Sharing the kinetic energy among the terms of the potential −2/√r + r^(3/2)

In the continuum in three dimensions, H = −∇² + V(r) (ħ = 1, mass ½), with V(r) = −2/√r + r^(3/2). Bound the lowest level E for ℓ = 1, ℓ = 3 and ℓ = 5 by splitting H into two one-term problems. Errors, in brackets, are relative to the kinetic energy.

Bounds are rounded outwards (lower ones down, upper ones up), and the scaled levels ε are rounded down. Errors come from the printed numbers.

Give each term a share x of T = −∇². The lowest level of a sum is at least the sum of the lowest levels, which by scaling are 2^(4/3) ε/x^(1/3) for −2/√r and x^(3/7) ε for r^(3/2). Each ε is the level for coefficients of unit size. It depends on λ, where the centrifugal term is (λ² − ¼)/r². Validated node counts bound ε from below. The best shares make ⟨T⟩ equal in the pieces' own ground states. Next, λ²/r² can have its own shares y, so that a piece's kinetic part is proportional to x(−d²/dr² − 1/(4r²)) + yλ²/r², and its own λ is λ√(y/x). The best y make the pieces agree on ⟨1/r²⟩ too. Moments are uncertified, as is a piece's slack, which is its energy in the true state minus its lowest level. Errors are measured from the middle of the true level's interval.

For ℓ = 1, λ = 1.5, and the true level has 2.643077 < E < 2.643078, ⟨T⟩ ≈ 2.07 and ⟨1/r²⟩ ≈ 0.579. With ε = −0.286611 and 4.25082, equal shares give −0.910 + 3.158, or E ≥ 2.24 (19%), and ⟨T⟩ ≈ 0.607 and 2.71. Shares 0.199 and 0.801 give −1.2370 + 3.8652, or E ≥ 2.628 (0.73%), with ⟨T⟩ ≈ 2.07 and 2.07, and ⟨1/r²⟩ ≈ 0.651 and 0.564. With both kinds of share:
term | x | y | own λ | ε | level | ⟨1/r²⟩ | share of slack
−2/√r | 0.12 | 0.243 | 2.1345 | −0.2407 | −1.22967 | 0.581 | 87%
r^(3/2) | 0.88 | 0.757 | 1.3912 | 4.08804 | 3.87010 | 0.580 | 13%
This sums to E ≥ 2.6404 (0.13%), so y removes 82% of the error. The radial function r exp(−½(r/b)²) has ⟨H⟩ ≈ 2.5/b² − 1.70461/√b + 1.91769b^(3/2). At b = 1.1 that is 2.0661 − 1.6253 + 2.2124, so E ≤ 2.654 (0.53%). The radial function r exp(−½(r/b)^1.8) has ⟨H⟩ ≈ 1.974843/b² − 1.61559/√b + 2.287436b^(3/2). At b = 0.978 that is 2.064690 − 1.633660 + 2.212367, so E ≤ 2.64340 (0.016%).

For ℓ = 3, λ = 3.5, and the true level has 5.7951925 < E < 5.7951926, ⟨T⟩ ≈ 3.24 and ⟨1/r²⟩ ≈ 0.210. With ε = −0.184006 and 7.10007, equal shares give −0.584 + 5.275, or E ≥ 4.69 (34%), and ⟨T⟩ ≈ 0.389 and 4.52. Shares 0.102 and 0.898 give −0.99237 + 6.78013, or E ≥ 5.7877 (0.23%), with ⟨T⟩ ≈ 3.24 and 3.24, and ⟨1/r²⟩ ≈ 0.225 and 0.208. With both kinds of share:
term | x | y | own λ | ε | level | ⟨1/r²⟩
−2/√r | 0.053 | 0.114 | 5.1331 | −0.147259 | −0.987863 | 0.211
r^(3/2) | 0.947 | 0.886 | 3.3854 | 6.94267 | 6.782516 | 0.210
This sums to E ≥ 5.79465 (0.017%), so y removes 93% of the error. The radial function r³ exp(−½(r/b)^1.8) has ⟨H⟩ ≈ 3.3544073/b² − 1.327768432/√b + 3.7720893b^(3/2). At b = 1.02 that is 3.2241516 − 1.3146867 + 3.8858159, so E ≤ 5.795281 (0.0027%).

For ℓ = 5, λ = 5.5, and the true level has 8.608244 < E < 8.608245, ⟨T⟩ ≈ 4.35 and ⟨1/r²⟩ ≈ 0.123. With ε = −0.141309 and 9.76623, equal shares give −0.449 + 7.256, or E ≥ 6.80 (42%), and ⟨T⟩ ≈ 0.299 and 6.22. Shares 0.0671 and 0.9329 give −0.87627 + 9.47980, or E ≥ 8.6035 (0.11%), with ⟨T⟩ ≈ 4.35 and 4.35, and ⟨1/r²⟩ ≈ 0.129 and 0.123. With both kinds of share:
term | x | y | own λ | ε | level | ⟨1/r²⟩
−2/√r | 0.032 | 0.0726 | 8.2843 | −0.110034 | −0.873340 | 0.123
r^(3/2) | 0.968 | 0.9274 | 5.3834 | 9.61445 | 9.481369 | 0.123
This sums to E ≥ 8.60802 (0.0052%), so y removes 95% of the error. The radial function r⁵ exp(−½(r/b)^1.8) has ⟨H⟩ ≈ 4.664795/b² − 1.184615/√b + 5.145754b^(3/2). At b = 1.03 that is 4.397017 − 1.167236 + 5.379041, so E ≤ 8.60883 (0.013%).